Lowest level of a polyomino of 14 squares with free, attractive and hard walls

· · A B ·
· · C D E
· F G H ·
I J K L ·
M · · N ·

In the union of these 14 unit squares, a particle has the energy ∫|∇ψ|² + ∮αψ², so that ∂ψ/∂n + αψ = 0 on the boundary. Here α = ∞ (hard, ψ = 0) along the top of F; α = −1 along the top of I, the left of AC and the top of E; and α = 0 (free, or Neumann) on every other wall. Bound the lowest eigenvalue λ, in the continuum, and decide its sign. How does λ respond to a change of one wall?

Bounds are rounded outwards (lower ones down, upper ones up). Gaps come from the printed numbers.

Along a straight run of squares, the energy per unit probability is at least the lowest level of an interval with the same length and end coefficients.

direction | runs | length | α at the ends | level ≥
along x | AB | 2 | −1, 0 | −1.067
along x | CDE | 3 | −1, 0 | −1.010
along x | FGH | 3 | 0, 0 | 0
along x | IJKL | 4 | 0, 0 | 0
along x | M, N | 1 | 0, 0 | 0
along y | ACGK | 4 | 0, 0 | 0
along y | BDHLN | 5 | 0, 0 | 0
along y | E | 1 | −1, 0 | −1.440
along y | FJ | 2 | 0, ∞ | 0.616
along y | IM | 2 | −1, 0 | −1.067

No square's two runs are cheaper than E's, so slicing gives λ ≥ −2.45.

From above, try a piecewise bilinear ψ with these corner values:

 ·  · 20  9  6  ·
 ·  · 15  7  7 12
 ·  0  0  4  5  6
 1  1  1  1  2  ·
 0  1  1  1  1  ·
 0  0  ·  1  1  ·

Summed over A to N, ∫|∇ψ|² = (624 + 24 + 654 + 40 + 166 + 6 + 46 + 60 + 4 + 0 + 0 + 4 + 4 + 0)/6 = 272 and ∫ψ² = (6162 + 1902 + 1812 + 1210 + 2104 + 12 + 100 + 354 + 22 + 36 + 36 + 58 + 4 + 36)/36 = 1154/3. The integral of ψ² is 1430/3 where α = −1. So λ ≤ −307/577 ≤ −0.5320.

Hersch's method gives each shared edge its own number p, and adds p∫ψ² over that edge to the energy on one side and −p∫ψ² on the other, which changes nothing in total. Each square then separates into intervals with these Robin coefficients at their ends (α at walls), and λ is at least the lowest square's level. The table gives each interval's two coefficients and its ground state, with rounded constants and coordinates measured within the square, and adds up the exact levels, each rounded down.

square | x ends: ground state | y ends: ground state | level ≥
A | (−1, 0.63): cosh(1.06(1−x) + 0.68) | (0.36, 0): cos(0.566(1−y)) | −1.130 + 0.320 = −0.810
B | (−0.63, 0): cosh(0.887(1−x)) | (−0.02, 0): cosh(0.142(1−y)) | −0.788 − 0.021 = −0.809
C | (−1, 0.44): cosh(1.10(1−x) + 0.42) | (1.42, −0.36): sin(0.634y + 0.42) | −1.210 + 0.402 = −0.808
D | (−0.44, −0.81): cosh(1.20x − 0.38) | (0.78, 0.02): cos(0.799y − 0.77) | −1.445 + 0.637 = −0.808
E | (0.81, 0): cos(0.795(1−x)) | (0, −1): cosh(1.20y) | 0.631 − 1.440 = −0.809
F | (0, −1.86): cosh(1.94x) | (0.26, ∞): sin(1.72(1−y)) | −3.759 + 2.961 = −0.798
G | (1.86, 0.21): sin(1.18x + 0.57) | (0.65, −1.42): cosh(1.48y + 0.47) | 1.394 − 2.187 = −0.793
H | (−0.21, 0): cosh(0.475(1−x)) | (0.89, −0.78): sinh(0.751y + 1.2) | −0.226 − 0.565 = −0.791
I | (0, 0.36): cos(0.566x) | (0.64, −1): cosh(1.06y + 0.70) | 0.320 − 1.126 = −0.806
J | (−0.36, −0.12): cosh(0.719(1−x) − 0.17) | (0, −0.26): cosh(0.533y) | −0.517 − 0.285 = −0.802
K | (0.12, −0.09): cos(0.138x − 0.72) | (0, −0.65): cosh(0.905y) | 0.019 − 0.819 = −0.800
L | (0.09, 0): cos(0.296(1−x)) | (0.64, −0.89): cosh(0.943y + 0.83) | 0.087 − 0.890 = −0.803
M | (0, 0): 1 | (0, −0.64): cosh(0.896y) | −0.803
N | (0, 0): 1 | (0, −0.64): cosh(0.896y) | −0.803

Hence λ ≥ −0.810, set by A. Subdividing tightens this. Each row below uses the optimal p on its grid for the lower bound, and Rayleigh–Ritz with piecewise biquadratic functions for the upper one. The best trial state's kinetic energy is 0.858. Graded parts grow as 1:3:5:… from both ends.

parts per side | numbers p | functions | lower | upper | gap/kinetic energy | time
1 | 17 | 76 | −0.807 | −0.692 | 13% | 8 ms
2 equal | 90 | 264 | −0.780 | −0.709 | 8.3% | 20 ms
4 graded | 404 | 976 | −0.754 | −0.723 | 3.6% | 50 ms
8 graded | 1704 | 3744 | −0.742 | −0.728 | 1.6% | 0.2 s
16 graded | 6992 | 14656 | −0.7360 | −0.7307 | 0.62% | 0.9 s

The attraction pulls λ below zero, which the bilinear trial state is the first to prove.

With a single wall changed, the same two methods give these enclosures of λ, for seven of the 16 walls.

wall | α | lower | upper
top of F | ∞ → 0 | −0.7893 | −0.7885
left of AC | −1 → 0 | −0.4577 | −0.4551
top of I | −1 → 0 | −0.7370 | −0.7294
top of E | −1 → 0 | −0.6425 | −0.6328
bottom of JK | 0 → ∞ | −0.7338 | −0.7263
top of AB | 0 → ∞ | −0.4070 | −0.4028
left of IM | 0 → ∞ | −0.7369 | −0.7293